Temple and Schur bounds for Cr₄ as a square

All 4 sites are Cr³⁺ (s = 3/2). H = Σ J Sᵢ·Sⱼ over 4 bonds (model values, cm⁻¹):
J = 8 on 3–4
J = 7 on 1–2
J = 6 on 2–3
J = 5 on 1–4
Bound E(S), the lowest energy of total spin S, and find the ground state's spin.

Bounds are rounded outwards (lower ones down, upper ones up), and the terms of Schur's sum are rounded up. Errors and differences come from the printed numbers.

With S(…) summing spins, H is H₀ = 6 S(1,3)·S(2,4) plus V = S₁·S₂ − S₁·S₄ + 2 S₃·S₄. If S(1,3) and S(2,4) have spins a and b, H₀ has Kambe's levels ε = −3 a(a+1) − 3 b(b+1) + 3 S(S+1). Piece by piece,
  S₁·S₂ ≥ −(3/2)×(3/2 + 1) = −3.75
  −S₁·S₄ ≥ −(3/2)×(3/2) = −2.25
  2 S₃·S₄ ≥ −2×(3/2)×(3/2 + 1) = −7.5
So V ≥ −3.75 − 2.25 − 7.5 = −13.5.

By Weyl, a sector's nth level is at least its nth ε − 13.5; ρ is this bound for n = 2. Its first Kambe state has ⟨H⟩ = η ≥ E, where each bond of V adds J × projection factors × the dot product of the groups it joins. V's squared elements w to other states follow from 6j symbols, and only nonzero ones are listed. Temple gives E ≥ η − Σw/(ρ − η) if η < ρ. The Schur complement gives E ≥ L if L < ρ and Σ w/(ε − 13.5 − L) ≤ η − L.

S = 0, 4 multiplets: (a, b) = (3, 3) at ε = −72, (2, 2) at −36, (1, 1) at −12, (0, 0) at 0.
  η = −72 + 1×(1/2)×(1/2)×(−12) − 1×(1/2)×(1/2)×(−12) + 2×(1/2)×(1/2)×(−12) = −78, and ρ = −49.5.
  To (2, 2) at −36: w = (1 + 1 + 2)²×63/80 = 12.6
  Temple: E ≥ −78 − 12.6/28.5 ≥ −78.443.
  Schur: L = −78.436 works, as 12.6/28.936 ≤ 0.4355 ≤ 0.436.

S = 1, 9 multiplets: (a, b) = (3, 3) at ε = −66, (2, 3) at −48, (3, 2) at −48, (2, 2) at −30, …
  η = −66 + 1×(1/2)×(1/2)×(−11) − 1×(1/2)×(1/2)×(−11) + 2×(1/2)×(1/2)×(−11) = −71.5, and ρ = −61.5.
  To (2, 3) at −48: w = (1 − 1 − 2)²×1/4 = 1
  To (2, 2) at −30: w = (1 + 1 + 2)²×7/10 = 11.2
  Temple: E ≥ −71.5 − 12.2/10 ≥ −72.720.
  Schur: L = −71.989 works, as 1/10.489 + 11.2/28.489 ≤ 0.0954 + 0.3932 = 0.4886 ≤ 0.489.

Diagonalization certifies −78.32534 ≤ E(0) ≤ −78.32533. Errors from that upper end, relative to η − E ≈ −78 + 78.32533 = 0.32533, with Schur and Ritz keeping the lowest Kambe states exactly:
  Weyl: ≥ −85.5 (2205%)
  Temple: ≥ −78.443 (36%)
  1 state: ≥ −78.436 (34%), ≤ −78 (100%)
  2 states: ≥ −78.3265 (0.36%), ≤ −78.3204 (1.5%)
  3 states: ≥ −78.32536 (<0.01%), ≤ −78.32526 (0.022%)
Second-order perturbation theory, −78 − 12.6/36 ≈ −78.350, is too low by 7.6% of η − E.

For other spins Weyl gives E(2) ≥ −67.5 from (3, 3), E(3) ≥ −49.5 from (3, 3), E(4) ≥ −25.5 from (3, 3), and no less for the rest. So S = 0 is lowest, by between −71.989 + 78.32533 = 6.33633 and −71.5 + 78.32534 = 6.82534 cm⁻¹.